Delsarte–Yudin bounds for 95 particles on the sphere S³ with the exponential repulsion exp(−3r)

N = 95 classical particles lie on the unit sphere in ℝ⁴, and r is the chord between two. The energy E sums exp(−3r) over all 4465 pairs, and E₀ is its minimum.

Bounds are rounded outwards (lower ones down, upper ones up). Gaps come from the printed bounds.

Write exp(−3r) as f(t), with t = x·y = 1 − r²/2. The zonal polynomials of S³ are P₁ = t, P₂ = (4t² − 1)/3, P₃ = 2t³ − t, P₄ = (16t⁴ − 12t² + 1)/5, P₅ = (16t⁵ − 16t³ + 3t)/3, P₆ = (64t⁶ − 80t⁴ + 24t² − 1)/7, P₇ = 16t⁷ − 24t⁵ + 10t³ − t, … By the addition theorem, each structure factor S_k = 1 + (2/95) Σ_pairs P_k(t) is a sum of squares. For h = Σ c_k P_k,
E = 4512.5 c₀ − 47.5 h(1) + Σ_pairs (f − h) + 47.5 Σ_(k≥1) c_k S_k,
so E₀ ≥ 4512.5 c₀ − 47.5 h(1) if h ≤ f and c₁, c₂, … ≥ 0.

Where should h touch f? The uniform moments are ⟨t^j⟩ = 0, 1/4, 0, 1/8, 0, 5/64, 0, 7/128, 0, … If S₁ to S_m vanished, a particle's 94 partners would have Σ t^j = 95⟨t^j⟩ − 1 = −1, 91/4, −1, 87/8, −1, 411/64, −1, 537/128, −1, … up to j = m. Rule m, the Gauss or Radau quadrature for these sums, puts w partners at each root t of a polynomial. As f's derivatives are nonnegative, its Hermite interpolant there is an h ≤ f. Each has c_k ≥ 0, and proves E₀ ≥ 47.5 Σ w f. The last column is the rule's own 1 + Σ w P_(m+1)(t), which no real configuration can make negative. The table skips some m, and its entries are calculated from the unrounded t and w.
m | polynomial | t (w) | f(t) | lower bound | S_(m+1)
1 | 94t + 1 | −0.011 (94) | 0.01405 | 62.7 | −30
2 | (t + 1)(124t − 29) | −1 (18.63), 0.234 (75.37) | 0.002479, 0.02439 | 89.5 | −33
3 | 120t² + 4t − 29 | −0.509 (46.42), 0.475 (47.58) | 0.005457, 0.04626 | 116.5 | −17
4 | (t + 1)(174t² − 50t − 29) | −1 (6.58), −0.289 (51.78), 0.576 (35.64) | 0.002479, 0.008091, 0.06322 | 127.7 | −18
6 | (t + 1)(240t³ − 66t² − 90t + 11) | −1 (3.01), −0.553 (30.25), 0.116 (41.12), 0.712 (19.61) | 0.002479, 0.005056, 0.01854, 0.1024 | 139.22 | −11
7 | 208t⁴ + 32t³ − 144t² − 12t + 11 | −0.818 (12.29), −0.339 (32.56), 0.255 (33.8), 0.748 (15.35) | 0.003280, 0.007373, 0.02567, 0.1190 | 141.26 | −6.5
8 | (t + 1)(880t⁴ − 160t³ − 528t² + 60t + 33) | −1 (1.57), −0.702 (17.76), −0.211 (32.14), 0.330 (29.22), 0.766 (13.31) | 0.002479, 0.003944, 0.009377, 0.03103, 0.1282 | 141.981 | −5.2
9 | 640t⁵ + 240t⁴ − 544t³ − 144t² + 84t + 9 | −0.881 (6.64), −0.554 (20.56), −0.097 (29.33), 0.382 (25.32), 0.775 (12.14) | 0.002970, 0.005046, 0.01175, 0.03565, 0.1338 | 142.269 | −0.86
10 | (t + 1)(4800t⁵ + 1360t⁴ − 4000t³ − 816t² + 600t + 51) | −1 (0.47), −0.845 (7.74), −0.523 (20.42), −0.080 (28.54), 0.388 (24.79), 0.776 (12.03) | 0.002479, 0.003142, 0.005324, 0.01217, 0.03622, 0.1343 | 142.288 | 6.3
At m = 11, the rule has a root outside (−1, 1). Rule 10 has S₁₂ = 6.5, S₁₃ = −5.4, S₁₄ = −0.45, S₁₅ = 1.4, S₁₆ = 0.75.

For an explicit h of degree 6, round the nodes to −1, −0.6, −0.6, 0.1, 0.1, 0.7, 0.7 (doubled where h is tangent). Calculated unrounded and shown to 5 decimals, f's divided differences are
order 0: 0.00248, 0.00467, 0.00467, 0.01786, 0.01786, 0.0979, 0.0979
order 1: 0.00548, 0.00783, 0.01885, 0.03995, 0.1334, 0.37917
order 2: 0.00588, 0.01574, 0.03014, 0.15575, 0.40963
order 3: 0.00896, 0.02057, 0.09662, 0.42314
order 4: 0.01056, 0.0585, 0.25117
order 5: 0.0282, 0.1482
order 6: 0.07059
h = 0.00248 + 0.00548(t + 1) + 0.00588(t + 1)(t + 0.6) + 0.00896(t + 1)(t + 0.6)² + 0.01056(t + 1)(t + 0.6)²(t − 0.1) + 0.0282(t + 1)(t + 0.6)²(t − 0.1)² + 0.07059(t + 1)(t + 0.6)²(t − 0.1)²(t − 0.7)
= 0.01426 + 0.03247t + 0.03427t² + 0.0121t³ + 0.0479t⁴ + 0.11997t⁵ + 0.07059t⁶
= 0.03433 + 0.07601 P₁ + 0.08243 P₂ + 0.06603 P₃ + 0.04254 P₄ + 0.02249 P₅ + 0.00772 P₆.
Here f − h = (t + 1)(t + 0.6)²(t − 0.1)²(t − 0.7)² f⁽⁷⁾(ξ)/5040 ≥ 0, h(1) = 0.3316 and E₀ ≥ 139.1.

Rule 10 violates S₁₃ ≥ 0. Linear programs go further, with h ≤ f proved in interval arithmetic.
degree | k > 10 held at S_k ≈ 0 | nearest shells t (w) with w ≥ 0.01, uncertified | lower bound | next S_k ≤ −0.002 (k ≤ 30) | seconds
13 | 13 | −0.041 (25.15), 0.396 (23.93), 0.777 (11.92) | 142.305 | S₁₄ = −2.9 | 0.07
14 | 13, 14 | 0.012 (19.24), 0.402 (23.08), 0.777 (11.85) | 142.313 | S₁₅ = −3.6 | 0.07
15 | 13, 14, 15 | 0.159 (12.77), 0.428 (19.51), 0.779 (11.58) | 142.344 | S₁₆ = −1.2 | 0.06
16 | 13, 14, 15, 16 | 0.2 (12.45), 0.436 (18.08), 0.779 (11.54) | 142.346 | S₁₇ = −1.3 | 0.06
30 | 13, 14, 15, 16, 17, 21, 22, 25, 27 | 0.259 (12.54), 0.45 (15.42), 0.78 (11.46) | 142.354 | – | 0.2

The best of 1000 numerical descents has, numerically, 19 kinds of site, with t from −0.949 to 0.827. Its verified energy gives 142.354 ≤ E₀ ≤ 142.471. Random positions average 167.59, so the correlation energy (the amount that the upper bound saves) is 25.12. Relative to the correlation energy, the gap is 318% at degree 1, 211% at 2, 103% at 3, 59% at 4, 13% at 6, 4.8% at 7, 2.0% at 8, 0.80% at 9, 0.73% at 10, 0.66% at 13, 0.63% at 14, 0.51% at 15, 0.50% at 16 and 0.47% at 30.

Of the remaining gap of 0.117, Σ (f − h) supplies 52.5% (all shares are uncertified, and from unrounded values). Here the trial's pairs are assigned to the relaxed optimum's nearest shell in t, for the first 7 of 10:
r | partners, relaxed | partners, trial | share of gap
0.663 | 11.5 | 11.75 | 46.2%
1.048 | 15.4 | 16.04 | 3.0%
1.218 | 12.5 | 11.98 | 0.1%
1.429 | 8.31 | 7.64 | under 0.1%
1.495 | 13.4 | 12.38 | under 0.1%
1.588 | 4.68 | 6.51 | under 0.1%
1.643 | 5.25 | 6.06 | under 0.1%
The S_k supply 47.5%, with 14.7% from those that the next table leaves out. Forbidding P_k at degree 30 adds the last column to the relative gap. A 0 means zero within the solvers' tolerance.
k | c_k | relaxed S_k | trial S_k | share of gap | loss
1 | 0.0815 | 0 | 3.2×10⁻⁹ | under 0.1% | 473%
2 | 0.0928 | 0 | 9.5×10⁻⁵ | 0.4% | 279%
8 | 0.00582 | 0 | 0.019 | 4.6% | 3.7%
9 | 0.00202 | 0 | 0.16 | 12.9% | 0.99%
10 | 0 | 1.2 | 1.8 | 0% | 0
11 | 0 | 5.7 | 4.7 | 0% | 0
12 | 0 | 1.9 | 1.4 | 0% | 0
13 | 0.000614 | 0 | 0.32 | 7.9% | 0.22%
17 | 0.000167 | 0 | 1.0 | 7.0% | 0.022%

No slack term can exceed the gap, so a ground state has every r ≥ 0.23 (by interval bounds on the last f − h; the trial's least is 0.589) and S₁ ≤ 0.117/(47.5c₁) ≤ 0.031, or |Σx| ≤ 1.8.